Exactly solvable pieces for the spin-1/2 Heisenberg model on the tetragonal lattice, J = (1/4, 1)

Spins 1/2 sit on the infinite tetragonal lattice (square layers in a simple stack). Its 3D cell has one site (A), and A(1,0,0) is A shifted by (1,0,0) cells. Each cell's three bonds form two symmetry classes:
class 1, J₁ = 1/4: A–A(1,0,0), A–A(0,1,0) (in a layer, making sheets)
class 2, J₂ = 1: A–A(0,0,1) (between layers, making chains)
H = Σ J Sᵢ·Sⱼ counts each bond once, with ħ = 1. Bound the ground-state energy per site, e.

Decimal bounds are rounded outwards (lower ones down, upper ones up). Gaps and percentages come from the printed numbers.

Let cₖ be the mean of ⟨S·S⟩ over class k. The classes have 2 and 1 bonds per site, so e = (1/2)c₁ + c₂. An operator inequality on a small piece, averaged over its symmetry copies, constrains c₁ and c₂ in any state. Minimizing e under such constraints gives a lower bound. A piece's sites are numbered as listed, and a sum of spins shares its letter with its quantum number.

Single bonds allow −3/4 ≤ c₁, c₂ ≤ 1/4, so e ≥ −9/8, with the optimum c = (−3/4, −3/4).

Stars.
(a) On the three-arm star {A, A(1,0,0), A(0,0,1), A(0,0,−1)}, K = S₂+S₃+S₄ and T = S₁+K give S₁·K = (1/2)T(T+1) − (1/2)K(K+1) − 3/8, with minimum −5/4 at (K, T) = (3/2, 1) (next −3/4 at (1/2, 0), then 1/4 at (1/2, 1)). Its bonds 1–2 (class 1) and 1–3, 1–4 (class 2) give c₁ + 2c₂ ≥ −5/4, which the last optimum's −9/4 violates.
By (a), e = (1/2)(c₁ + 2c₂) ≥ −5/8, now at c = (−1/4, −1/2).

Complete multipartite pieces.
(b) On the square {A, A(1,0,1), A(1,0,0), A(0,0,1)} (opposite corners first), K = S₁+S₂, L = S₃+S₄ and T = K+L give K·L = (1/2)T(T+1) − (1/2)L(L+1) − (1/2)K(K+1), with minimum −2 at (K, L, T) = (1, 1, 0) (next −1 at (1, 1, 1)). Its bonds 1–3, 2–4 (class 1) and 1–4, 2–3 (class 2) give 2c₁ + 2c₂ ≥ −2, which the last optimum's −3/2 satisfies.
They gain nothing, as c = (−1/4, −1/2) still satisfies both inequalities kept for these pieces. The other is 4c₁ ≥ −2, from equal weights on the square {A, A(1,1,0), A(1,0,0), A(0,1,0)} (opposite corners first).

Trial states give upper bounds.
Put A up, reversing with each step along the first, second or third axis. Then 2 of 2 and 1 of 1 bonds are antiparallel, so c = (−1/4, −1/4) and e ≤ −3/8 = −0.375.
On each antiparallel bond of class 2, with i up and j down, now apply exp(−2iθ SˣᵢSʸⱼ), and write s = sin θ, u = cos θ. These gates commute, and a partner of spin S shortens a site's mean spin by u^(2S). Summing 2S over a site's partners gives m = 2. With g = uᵐ⁻¹, a gated bond's ⟨S·S⟩ is multiplied by gᵢgⱼ + s(gᵢ + gⱼ), and any other's by u^(2S) for each partner that its ends don't share:
  c₁ = −(1/4)u⁴
  c₂ = −(1/4)u² − (1/2)su
At s = 0.4, c ≈ (−0.1764, −0.3933) and e ≤ −0.4815.
Or isolate the bond {A, A(0,0,1)}, repeated by (1,0,0), (0,1,1) and (0,1,−1). Rotation-averaged ground states make all other bonds vanish. So e ≤ (−3/4)/2 = −3/8 = −0.375.

Each row keeps the pieces above it, except in the last column. Gaps run from the exact fractions above to the −0.4815 of the gated state, relative to its magnitude.
pieces added | inequalities kept for these pieces (the strongest for each left side) | e ≥ | gap | e ≥ from these and single bonds
single bonds | 4 | −1.1250 | 134% | −1.1250
stars | 6 | −0.6250 | 30% | −0.6250
complete multipartite pieces | 2 | −0.6250 | 30% | −0.8750
The last column also rests on:
  for complete multipartite pieces, e = (1/2)c₂ + (1/4)(2c₁ + 2c₂) ≥ −3/8 − 1/2 = −7/8
Of the inequalities kept in all rows together, five aren't printed above, as no bound in the table needs them.

So −0.6250 ≤ e ≤ −0.4815. With e ≤ −0.4815, single bonds and the lettered inequalities force c₂ ≤ −0.106.

Varying J₁ alone also uses:
  2c₂ ≥ −1, from equal weights on the two-arm star {A, A(0,0,1), A(0,0,−1)}
  4c₁ ≥ −3/2, from equal weights on the four-arm star {A, A(1,0,0), A(−1,0,0), A(0,1,0), A(0,−1,0)}
  4c₁ + 2c₂ ≥ −2, from equal weights on the six-arm star {A, A(1,0,0), A(−1,0,0), A(0,1,0), A(0,−1,0), A(0,0,1), A(0,0,−1)}
The bound is then a broken line:
J₁ | optimal c | e ≥
0 to 1 | (−1/4, −1/2) | −1/2 − (1/2)J₁
1 to 2 | (−3/8, −1/4) | −1/4 − (3/4)J₁